Which solvable potential comes closest to the Gaussian-screened Coulomb potential?

In the continuum in three dimensions, H = −½∇² + V(r) in atomic units, with V(r) = −e^(−0.02r²)/r. With n radial nodes, bound the levels (n = 0, ℓ = 0), (n = 0, ℓ = 1) and (n = 1, ℓ = 0) by pointwise comparison with solvable potentials. Errors, in brackets, are relative to the binding energy.

Bounds are rounded outwards (lower ones down, upper ones up). Errors and the gap come from the printed numbers.

Let U be V plus the centrifugal term. If U − W ≥ c everywhere, min–max puts each level above c plus W's level, and U − W ≤ c puts it below. Each c is proved in interval arithmetic, for rounded parameters. Only some of the forms tried are listed. On each side the last is the best, leaving aside any that barely improves on a simpler one. Errors are measured from the middle of the node count's interval.

For n = 0, ℓ = 0, U = −e^(−0.02r²)/r, and a validated node count gives −0.47181 < E < −0.47180.
- The Coulomb form, W = ½[s(s − 1)/r² − b/r], has the level ½[−b²/(2n + 2s)²]. With s = 1 and b = 2: W = −1/r and U − W ≥ 0, tightest at r = 0 and ∞. Adding ½[−(2/2)²] ≈ −0.5000 gives E ≥ −0.500 (6.0%).
- Kratzer, with s = 0.99 and b = 1.97: W = −0.00495/r² − 0.985/r and U − W ≥ −0.0003, tightest at r ≈ 0.50 and ∞. Adding ½[−(1.97/1.98)²] ≈ −0.4950 gives E ≥ −0.496 (5.1%).
- The Eckart form, W = ½[s(s − 1)α²/sinh²(αr) − bα coth(αr)], has the level ½[−b²/(2n + 2s)² − α²(n + s)²] if b > 2α(n + s)². With α = 0.038, s = 1 and b = 2.03: W = −0.03857 coth(0.038r) and U − W ≥ 0.03493, tightest at r ≈ 0.86. Adding ½[−(2.03/2)² − 0.038²] ≈ −0.515835 gives E ≥ −0.4810 (1.9%).
- Coulomb, with s = 1 and b = 2: W = −1/r and U − W ≤ 0.0903, tightest at r ≈ 7.9. Adding ½[−(2/2)²] ≈ −0.5000 gives E ≤ −0.409 (13%).
- Kratzer, with s = 1.03 and b = 2.15: W = 0.01545/r² − 1.075/r and U − W ≤ 0.0998, tightest at r ≈ 0.43 and 7.4. Adding ½[−(2.15/2.06)²] ≈ −0.5446 gives E ≤ −0.444 (5.9%).
- The trigonometric Rosen–Morse form, W = ½[s(s − 1)α²/sin²(αr) − bα cot(αr)], has the level ½[−b²/(2n + 2s)² + α²(n + s)²] inside a wall at π/α. With α = 0.23, s = 1 and b = 2: W = −0.23 cot(0.23r) and U − W ≤ 0.00276, tightest at r ≈ 1.7. Adding ½[0.23² − (2/2)²] ≈ −0.47355 gives E ≤ −0.4707 (0.23%).
The gap is 2.2%. This is how far the two best curves lie from U:
r | 0.28 | 0.65 | 1.3 | 2.3 | 3.6
probability inside r | 2% | 15% | 50% | 85% | 98%
Eckart, below | 0.0244 | 0.0014 | 0.0028 | 0.0164 | 0.0344
trigonometric Rosen–Morse, above | 0.0021 | 0.0013 | 0.0003 | 0.0004 | 0.0059

For n = 0, ℓ = 1, U = −e^(−0.02r²)/r + 1/r², and a validated node count gives −0.05584 < E < −0.05583.
- Eckart, with α = 0.12, s = 2 and b = 2.4: W = 0.0144/sinh²(0.12r) − 0.144 coth(0.12r) and U − W ≥ 0.14327, tightest at r ≈ 3.1 and ∞. Adding ½[−(2.4/4)² − 0.24²] ≈ −0.20880 gives E ≥ −0.0656 (17%).
- The Pöschl–Teller form, W = ½[α²s(s − 1)/sinh²(αr) − α²b(b + 1) sech²(αr)], has the level ½[−α²(b − s − 2n)²] if b > s + 2n. With α = 0.3, s = 1.42 and b = 2.38: W = 0.026838/sinh²(0.3r) − 0.361998 sech²(0.3r) and U − W ≥ −0.02191, tightest at r ≈ 1.7 and 4.8. Adding ½[−(0.3·0.96)²] ≈ −0.04147 gives E ≥ −0.0634 (14%).
- Pöschl–Teller, with α = 0.29, s = 2 and b = 2.98: W = 0.0841/sinh²(0.29r) − 0.49872982 sech²(0.29r) and U − W ≤ 0.00422, tightest at r ≈ 3.6 and 13. Adding ½[−(0.29·0.98)²] ≈ −0.04038 gives E ≤ −0.0361 (35%).
- Kratzer, with s = 2.13 and b = 2.55: W = 1.20345/r² − 1.275/r and U − W ≤ 0.12582, tightest at r ≈ 5.6. Adding ½[−(2.55/4.26)²] ≈ −0.17916 gives E ≤ −0.0533 (4.5%).
- Trigonometric Rosen–Morse, with α = 0.057, s = 2.11 and b = 2.48: W = 0.00380474145/sin²(0.057r) − 0.07068 cot(0.057r) and U − W ≤ 0.11185, tightest at r ≈ 1.9 and 5.2. Adding ½[0.12027² − (2.48/4.22)²] ≈ −0.16545 gives E ≤ −0.0536 (4.0%).

For n = 1, ℓ = 0, U = −e^(−0.02r²)/r, and a validated node count gives −0.04874 < E < −0.04873.
- Eckart, with α = 0.11, s = 1 and b = 2.36: W = −0.1298 coth(0.11r) and U − W ≥ 0.12908, tightest at r ≈ 3.0 and ∞. Adding ½[−(2.36/4)² − 0.22²] ≈ −0.19825 gives E ≥ −0.0692 (42%).
- Coulomb, with s = 1 and b = 2: W = −1/r and U − W ≤ 0.09026, tightest at r ≈ 7.9. Adding ½[−(2/4)²] ≈ −0.12500 gives E ≤ −0.0347 (29%).
- Kratzer, with s = 1.04 and b = 2.17: W = 0.0208/r² − 1.085/r and U − W ≤ 0.10106, tightest at r ≈ 7.3. Adding ½[−(2.17/4.08)²] ≈ −0.14144 gives E ≤ −0.0403 (17%).
- Trigonometric Rosen–Morse, with α = 0.11, s = 1.01 and b = 2.07: W = 0.000061105/sin²(0.11r) − 0.11385 cot(0.11r) and U − W ≤ 0.06542, tightest at r ≈ 0.30 and 5.9. Adding ½[0.2211² − (2.07/4.02)²] ≈ −0.10813 gives E ≤ −0.0427 (12%).

By these comparisons, the step from (n = 0, ℓ = 1) up to (n = 1, ℓ = 0) is between −0.016 and 0.021, which leaves their order open.